Do the charges −1, −1 and 1.05 bind at masses 1, 0.8 and 1/4?

In the 3D continuum (ħ = 1), three particles with masses 1, 0.8 and 1/4 and charges −1, −1 and 1.05 have
H = p₁²/2 + 5p₂²/8 + 2p₃² + 1/r₁₂ − 1.05/r₁₃ − 1.05/r₂₃.
E is the bottom of the spectrum at zero total momentum.

Final and intermediate bounds are rounded outwards (lower ones down, upper ones up), with their coefficients rounded in the safe direction. Percentages come from the printed numbers.

1. The threshold. The atom 13 has reduced mass 0.2 and energy −0.11025 and the atom 23 has reduced mass 4/21 and energy −0.105, so binding means E < −0.11025. Far away, particle 2 feels −1/(20r), which guarantees some binding but not how much.

2. One exponential. Any state's mean energy bounds E from above. Put r₁₂ = x + y, r₁₃ = x + z, r₂₃ = y + z, with volume r₁₂r₁₃r₂₃ dx dy dz. For the weight exp(−αx − βy − γz), let Π = αβγ. In units of 1/Π³, the overlap (the integral of 1) is 2(α + β + γ)(αβ + αγ + βγ) − 4Π, and the integral of 1/r₁₂ is 2α²β² + (α + β + γ)Π. By parts, ψ = e^(−F) has ⟨p²⟩ = ⟨∇²F⟩/2. Between two exponentials with exponents a, b and a′, b′ at a particle, its p² gives (a + b)(a′ + b′) − (ab′ + a′b)(1 − cos θ), with θ the angle there, and the integral of 1 − cos θ₁ is 4α²(β + γ). Take ψ = exp(−r₁₂/2 − 7r₁₃ − r₂₃/2).
ψ² has (α, β, γ) = (15, 2, 15), Π = 450 and overlap 2·32·285 − 4·450 = 16440. 1/r₁₂ gives 2·30² + 14400 = 16200, 1/r₁₃ gives 2·225² + 14400 = 115650 and 1/r₂₃ gives 2·30² + 14400 = 16200.
Then p₁² gives (1/2)·16200 + 7·115650 = 817650, p₂² gives (1/2)·16200 + (1/2)·16200 = 16200 and p₃² gives 7·115650 + (1/2)·16200 = 817650. The kinetic energy is (1/2)·817650 + (5/8)·16200 + 2·817650 = 2054250 and the net attraction is −16200 + 1.05·115650 + 1.05·16200 = 244485/2.
Multiplying the exponents by λ gives ⟨H⟩ ≤ 124.955λ² − 7.43567λ. At λ ≈ 0.02975, E ≤ −7.43567²/(4·124.955) ≤ −0.11061. That is 0.33% below −0.11025.

3. Two exponentials. Take ψ = φ + 0.8χ, with φ = exp(−3r₁₃ − 8r₂₃) and χ = exp(−r₁₂ − 8r₁₃ − r₂₃).
φ² has (α, β, γ) = (6, 16, 22), Π = 2112 and overlap 2·44·580 − 4·2112 = 42592. 1/r₁₂ gives 2·96² + 92928 = 111360, 1/r₁₃ gives 2·132² + 92928 = 127776 and 1/r₂₃ gives 2·352² + 92928 = 340736.
Then p₁² gives 3·127776 = 383328, p₂² gives 8·340736 = 2725888 and p₃² gives 3·127776 + 8·340736 = 3109216. The kinetic energy is (1/2)·383328 + (5/8)·2725888 + 2·3109216 = 8113776 and the net attraction is −111360 + 1.05·127776 + 1.05·340736 = 380577.6.
φχ has (α, β, γ) = (12, 10, 20), Π = 2400 and overlap 2·42·560 − 4·2400 = 37440. 1/r₁₂ gives 2·120² + 100800 = 129600, 1/r₁₃ gives 2·240² + 100800 = 216000 and 1/r₂₃ gives 2·200² + 100800 = 180800. The three 1 − cos θ give 17280, 12800 and 35200.
Then p₁² gives 27·37440 − 3·17280 = 959040, p₂² gives 16·37440 − 8·12800 = 496640 and p₃² gives 99·37440 − 67·35200 = 1348160. The kinetic energy is (1/2)·959040 + (5/8)·496640 + 2·1348160 = 3486240 and the net attraction is −129600 + 1.05·216000 + 1.05·180800 = 287040.
χ² has (α, β, γ) = (18, 4, 18), Π = 1296 and overlap 2·40·468 − 4·1296 = 32256. 1/r₁₂ gives 2·72² + 51840 = 62208, 1/r₁₃ gives 2·324² + 51840 = 261792 and 1/r₂₃ gives 2·72² + 51840 = 62208.
Then p₁² gives 62208 + 8·261792 = 2156544, p₂² gives 62208 + 62208 = 124416 and p₃² gives 8·261792 + 62208 = 2156544. The kinetic energy is (1/2)·2156544 + (5/8)·124416 + 2·2156544 = 5469120 and the net attraction is −62208 + 1.05·261792 + 1.05·62208 = 277992.
Relative to φ², the other two have the weights 1.6·(22/25)³ ≈ 1.090355 and 0.64·(44/27)³ ≈ 2.769789. The sums are about 172757 for the norm, 27063300 for the kinetic energy and 1463530 for the attraction.
Multiplying the exponents by λ gives ⟨H⟩ ≤ 156.656λ² − 8.47161λ. At λ ≈ 0.02704, E ≤ −8.47161²/(4·156.656) ≤ −0.11453.

Result: E ≤ −0.11453. The system is bound by at least 0.11453 − 0.11025 = 0.00428, or about 3.9% of the atom's binding energy. A large basis gives −0.11932 (uncertified), so the proof finds about 47% of the binding.
Step 3's state has ⟨1/r₁₂⟩ ≤ 0.0666, ⟨1/r₁₃⟩ ≈ 0.170 and ⟨1/r₂₃⟩ ≈ 0.111. So it stays below −0.11025 while the coefficient of 1/r₁₂ is under 1 + 0.00428/0.0666 ≥ 1.064.

Second case. Three particles with masses 1, 0.8 and 1/4 and charges −1, −0.95 and 1.05 have
H = p₁²/2 + 5p₂²/8 + 2p₃² + 0.95/r₁₂ − 1.05/r₁₃ − 0.9975/r₂₃.

1. The threshold. The atom 13 has reduced mass 0.2 and energy −0.11025 and the atom 23 has reduced mass 4/21 and energy −0.0947625, so binding means E < −0.11025. Far away, particle 2 feels −0.0475/r, which guarantees some binding but not how much.

2. One exponential. Take ψ = exp(−r₁₂/2 − 13r₁₃/2).
ψ² has (α, β, γ) = (14, 1, 13), Π = 182 and overlap 2·28·209 − 4·182 = 10976. 1/r₁₂ gives 2·14² + 5096 = 5488, 1/r₁₃ gives 2·182² + 5096 = 71344 and 1/r₂₃ gives 2·13² + 5096 = 5434.
Then p₁² gives (1/2)·5488 + (13/2)·71344 = 466480, p₂² gives (1/2)·5488 = 2744 and p₃² gives (13/2)·71344 = 463736. The kinetic energy is (1/2)·466480 + (5/8)·2744 + 2·463736 = 1162427 and the net attraction is −0.95·5488 + 1.05·71344 + 0.9975·5434 = 75118.015.
Multiplying the exponents by λ gives ⟨H⟩ ≤ 105.907λ² − 6.84384λ. At λ ≈ 0.03231, E ≤ −6.84384²/(4·105.907) ≤ −0.11056. That is 0.28% below −0.11025.

3. Two exponentials. Take ψ = φ + 0.8χ, with φ = exp(−4r₁₃ − 8r₂₃) and χ = exp(−r₁₂ − 8r₁₃ − r₂₃).
φ² has (α, β, γ) = (8, 16, 24), Π = 3072 and overlap 2·48·704 − 4·3072 = 55296. 1/r₁₂ gives 2·128² + 147456 = 180224, 1/r₁₃ gives 2·192² + 147456 = 221184 and 1/r₂₃ gives 2·384² + 147456 = 442368.
Then p₁² gives 4·221184 = 884736, p₂² gives 8·442368 = 3538944 and p₃² gives 4·221184 + 8·442368 = 4423680. The kinetic energy is (1/2)·884736 + (5/8)·3538944 + 2·4423680 = 11501568 and the net attraction is −0.95·180224 + 1.05·221184 + 0.9975·442368 = 502292.48.
φχ has (α, β, γ) = (13, 10, 21), Π = 2730 and overlap 2·44·613 − 4·2730 = 43024. 1/r₁₂ gives 2·130² + 120120 = 153920, 1/r₁₃ gives 2·273² + 120120 = 269178 and 1/r₂₃ gives 2·210² + 120120 = 208320. The three 1 − cos θ give 20956, 13600 and 40572.
Then p₁² gives 36·43024 − 4·20956 = 1465040, p₂² gives 16·43024 − 8·13600 = 579584 and p₃² gives 108·43024 − 68·40572 = 1887696. The kinetic energy is (1/2)·1465040 + (5/8)·579584 + 2·1887696 = 4870152 and the net attraction is −0.95·153920 + 1.05·269178 + 0.9975·208320 = 344212.1.
χ² has (α, β, γ) = (18, 4, 18), Π = 1296 and overlap 2·40·468 − 4·1296 = 32256. 1/r₁₂ gives 2·72² + 51840 = 62208, 1/r₁₃ gives 2·324² + 51840 = 261792 and 1/r₂₃ gives 2·72² + 51840 = 62208.
Then p₁² gives 62208 + 8·261792 = 2156544, p₂² gives 62208 + 62208 = 124416 and p₃² gives 8·261792 + 62208 = 2156544. The kinetic energy is (1/2)·2156544 + (5/8)·124416 + 2·2156544 = 5469120 and the net attraction is −0.95·62208 + 1.05·261792 + 0.9975·62208 = 277836.48.
Relative to φ², the other two have the weights 1.6·(512/455)³ ≈ 2.2797944 and 0.64·(64/27)³ ≈ 8.5237088. The sums are about 428322.6 for the norm, 69221700 for the kinetic energy and 3655223 for the attraction.
Multiplying the exponents by λ gives ⟨H⟩ ≤ 161.612λ² − 8.53380λ. At λ ≈ 0.02640, E ≤ −8.53380²/(4·161.612) ≤ −0.11265.

Result: E ≤ −0.11265. The system is bound by at least 0.11265 − 0.11025 = 0.0024, or about 2.2% of the atom's binding energy. A large basis gives −0.11646 (uncertified), so the proof finds about 39% of the binding.
Step 3's state has ⟨1/r₁₂⟩ ≤ 0.0655, ⟨1/r₁₃⟩ ≈ 0.189 and ⟨1/r₂₃⟩ ≈ 0.0892. So it stays below −0.11025 while the coefficient of 1/r₁₂ is under 0.95 + 0.0024/0.0655 ≥ 0.986.